A wire network of nine cells at flux 1/10 per square

· · 1 · · ·
2 3 4 5 6 6
7 8 8 9 9 ·
· 8 · · 9 ·

Equal digits mark the unit squares of one cell, and thin wires follow the cells' outlines. With f = 1/10 flux quanta per square, bound the lowest eigenvalue λ of (−i d/ds − a)², where a is the vector potential along a wire and junctions are Kirchhoff. In a superconductor, λ sets the Little–Parks shift of Tc.

Bounds are rounded outwards (lower ones down, upper ones up). Percentages come from the printed bounds.

From the picture's lower left corner, the junctions are at A(1, 3), B(2, 3), C(3, 3), D(4, 3), E(0, 2), F(1, 2), G(2, 2), H(3, 2), I(4, 2), J(5, 2), K(1, 1), L(3, 1). A ring of length P whose flux is δ from an integer costs at least (2πδ/P)². Share out each wire's kinetic energy among rings:

cells enclosed | wires | P | flux | level | share | share×level ≥
1 | BC BC′ | 4 | 1/10 | π²/400 | 3/10 | 0.0074
2 | AE AF EF | 4 | 1/10 | π²/400 | 1/10 | 0.0024
3 | AB AF BG FG | 4 | 1/10 | π²/400 | 1/10 | 0.0024
6 | DI DJ IJ | 6 | 1/5 | π²/225 | 1/10 | 0.0043
7 | EF EK FK | 4 | 1/10 | π²/400 | 1/10 | 0.0024
2, 7 | AE AF EK FK | 6 | 1/5 | π²/225 | 3/10 | 0.0131
5, 6 | CD CH DJ HI IJ | 8 | 3/10 | 9π²/1600 | 1/10 | 0.0055
6, 9 | DI DJ HI HL JL | 12 | 1/2 | π²/144 | 3/10 | 0.0205
8, 9 | FG FK GH HI IJ JL KL | 14 | 3/5 | 4π²/1225 | 1/5 | 0.0064
2, 3, 7 | AB AE BG EK FG FK | 8 | 3/10 | 9π²/1600 | 1/10 | 0.0055
3, 4, 8 | AB AF BC CH FK HL KL | 10 | 1/2 | π²/100 | 1/5 | 0.0197
3, 7, 8 | AB AF BG EF EK GH HL KL | 12 | 1/2 | π²/144 | 1/10 | 0.0068
4, 5, 9 | BC BG CD DI GH HL IJ JL | 12 | 1/2 | π²/144 | 1/5 | 0.0137
4, 7, 8 | BC BG CH EF EK FG HL KL | 12 | 1/2 | π²/144 | 1/5 | 0.0137
1, 2, 3, 4 | AB AE BC′ CH EF FG GH | 10 | 2/5 | 4π²/625 | 1/10 | 0.0063
1, 4, 5, 6 | BC′ BG CD DJ GH HI IJ | 12 | 1/2 | π²/144 | 1/5 | 0.0137
4, 5, 8, 9 | BC BG CD DI FG FK IJ JL KL | 16 | 4/5 | π²/1600 | 1/10 | 0.0006
1, 2, 3, 4, 5 | AB AE BC′ CD DI EF FG GH HI | 12 | 1/2 | π²/144 | 1/5 | 0.0137
1, 2, 3, 4, 5, 6, 7, 8, 9 | AB AE BC′ CD DJ EK JL KL | 22 | 7/5 | 4π²/3025 | 1/5 | 0.0026

No wire's shares may exceed 1 in all, and each wire collects share×level from every ring through it. The phase θ is for later.

wire | cells beside it | ℓ | θ = 2πf∫x dy | share used | cost per probability
AB | 3 | 1 | 0 | 1 | 0.0024 + 0.0055 + 0.0197 + 0.0068 + 0.0063 + 0.0137 + 0.0026 = 0.0570
AE | 2 | 2 | 0 | 1 | 0.0024 + 0.0131 + 0.0055 + 0.0063 + 0.0137 + 0.0026 = 0.0436
AF | 2, 3 | 1 | −π/5 | 4/5 | 0.0024 + 0.0024 + 0.0131 + 0.0197 + 0.0068 = 0.0444
BC | 1, 4 | 1 | 0 | 1 | 0.0074 + 0.0197 + 0.0137 + 0.0137 + 0.0006 = 0.0551
BC′ | 1 | 3 | −π/5 | 1 | 0.0074 + 0.0063 + 0.0137 + 0.0137 + 0.0026 = 0.0437
BG | 3, 4 | 1 | −2π/5 | 1 | 0.0024 + 0.0055 + 0.0068 + 0.0137 + 0.0137 + 0.0137 + 0.0006 = 0.0564
CD | 5 | 1 | 0 | 1 | 0.0055 + 0.0137 + 0.0137 + 0.0006 + 0.0137 + 0.0026 = 0.0498
CH | 4, 5 | 1 | −3π/5 | 3/5 | 0.0055 + 0.0197 + 0.0137 + 0.0063 = 0.0452
DI | 5, 6 | 1 | −4π/5 | 9/10 | 0.0043 + 0.0205 + 0.0137 + 0.0006 + 0.0137 = 0.0528
DJ | 6 | 4 | −6π/5 | 9/10 | 0.0043 + 0.0055 + 0.0205 + 0.0137 + 0.0026 = 0.0466
EF | 2, 7 | 1 | 0 | 4/5 | 0.0024 + 0.0024 + 0.0068 + 0.0137 + 0.0063 + 0.0137 = 0.0453
EK | 7 | 2 | 0 | 1 | 0.0024 + 0.0131 + 0.0055 + 0.0068 + 0.0137 + 0.0026 = 0.0441
FG | 3, 8 | 1 | 0 | 1 | 0.0024 + 0.0064 + 0.0055 + 0.0137 + 0.0063 + 0.0006 + 0.0137 = 0.0486
FK | 7, 8 | 1 | −π/5 | 1 | 0.0024 + 0.0131 + 0.0064 + 0.0055 + 0.0197 + 0.0006 = 0.0477
GH | 4, 8 | 1 | 0 | 1 | 0.0064 + 0.0068 + 0.0137 + 0.0063 + 0.0137 + 0.0137 = 0.0606
HI | 5, 9 | 1 | 0 | 1 | 0.0055 + 0.0205 + 0.0064 + 0.0137 + 0.0137 = 0.0598
HL | 8, 9 | 1 | −3π/5 | 1 | 0.0205 + 0.0197 + 0.0068 + 0.0137 + 0.0137 = 0.0744
IJ | 6, 9 | 1 | 0 | 9/10 | 0.0043 + 0.0055 + 0.0064 + 0.0137 + 0.0137 + 0.0006 = 0.0442
JL | 9 | 5 | −6π/5 | 1 | 0.0205 + 0.0064 + 0.0137 + 0.0006 + 0.0026 = 0.0438
KL | 8 | 4 | π/5 | 1 | 0.0064 + 0.0197 + 0.0068 + 0.0137 + 0.0006 + 0.0026 = 0.0498

The cheapest wire bounds the whole, so λ ≥ 0.0436, set by AE. From above, London's trial state has constant modulus. If its phase winds (0, 0, 0, 0, 0, 0, 0, 1, 0) times around the cells, its loop currents 2πj obey Kirchhoff's equations, with lengths as resistances and winding − flux as the source:

4j₁ − j₄ = −1/10
4j₂ − j₃ − j₇ = −1/10
−j₂ + 4j₃ − j₄ − j₈ = −1/10
−j₁ − j₃ + 4j₄ − j₅ − j₈ = −1/10
−j₄ + 4j₅ − j₆ − j₉ = −1/10
−j₅ + 6j₆ − j₉ = −1/5
−j₂ + 4j₇ − j₈ = −1/10
−j₃ − j₄ − j₇ + 8j₈ − j₉ = 1 − 3/10
−j₅ − j₆ − j₈ + 8j₉ = −3/10

Thus j ≈ (−0.03389, −0.03499, −0.02442, −0.03555, −0.05675, −0.04974, −0.01554, 0.07285, −0.04171), and Σj×(right side) ≈ 0.09357. Times 4π², over the total length 34, this gives λ ≤ 0.1087. The windings (0, 0, 0, 0, 0, 0, 0, 0, 0) give the next-lowest value, 0.1116.

Solving on each wire gives an exact count. The levels below k² number Σ⌊kℓ/π⌋ plus the negative pivots of the Hermitian matrix with diagonal Σ cot kℓ and off-diagonals −Σexp(iθ)/sin kℓ.

Here every kℓ is below π, so only the pivots count.

k | pivots, A to L | count
0.3023 | 7.86, 8.97, 8.19, 5.41, 5.62, 8.05, 5.81, 8.16, 5.27, 0.942, 0.075, 0.041 | 0
0.3024 | 7.86, 8.96, 8.19, 5.41, 5.62, 8.04, 5.80, 8.16, 5.27, 0.940, 0.070, −0.046 | 1

The count gives 0.091385 ≤ λ ≤ 0.091446. The rings reach 48% of that upper bound, and London's exceeds it by 19%.

The three methods at this and other fields:

flux f | rings' bound, best shares | λ | London's bound | windings
1/16 | 0.0275 | 0.0421 to 0.0422 | 0.0436 | (0, 0, 0, 0, 0, 0, 0, 0, 0)
1/10 | 0.0466 | 0.091385 to 0.091446 | 0.109 | (0, 0, 0, 0, 0, 0, 0, 1, 0)
1/8 | 0.0572 | 0.116 to 0.117 | 0.128 | (0, 0, 0, 0, 0, 0, 0, 1, 0)
3/16 | 0.0694 | 0.129 to 0.130 | 0.170 | (0, 0, 0, 0, 0, 0, 0, 1, 1)
1/4 | 0.0594 | 0.128 to 0.129 | 0.240 | (0, 0, 0, 0, 0, 1, 0, 1, 1)
3/8 | 0.0590 | 0.107 to 0.108 | 0.291 | (0, 1, 0, 1, 0, 1, 0, 1, 1)
1/2 | 0.0828 | 0.125 to 0.126 | 0.369 | (0, 1, 0, 1, 0, 1, 0, 2, 2)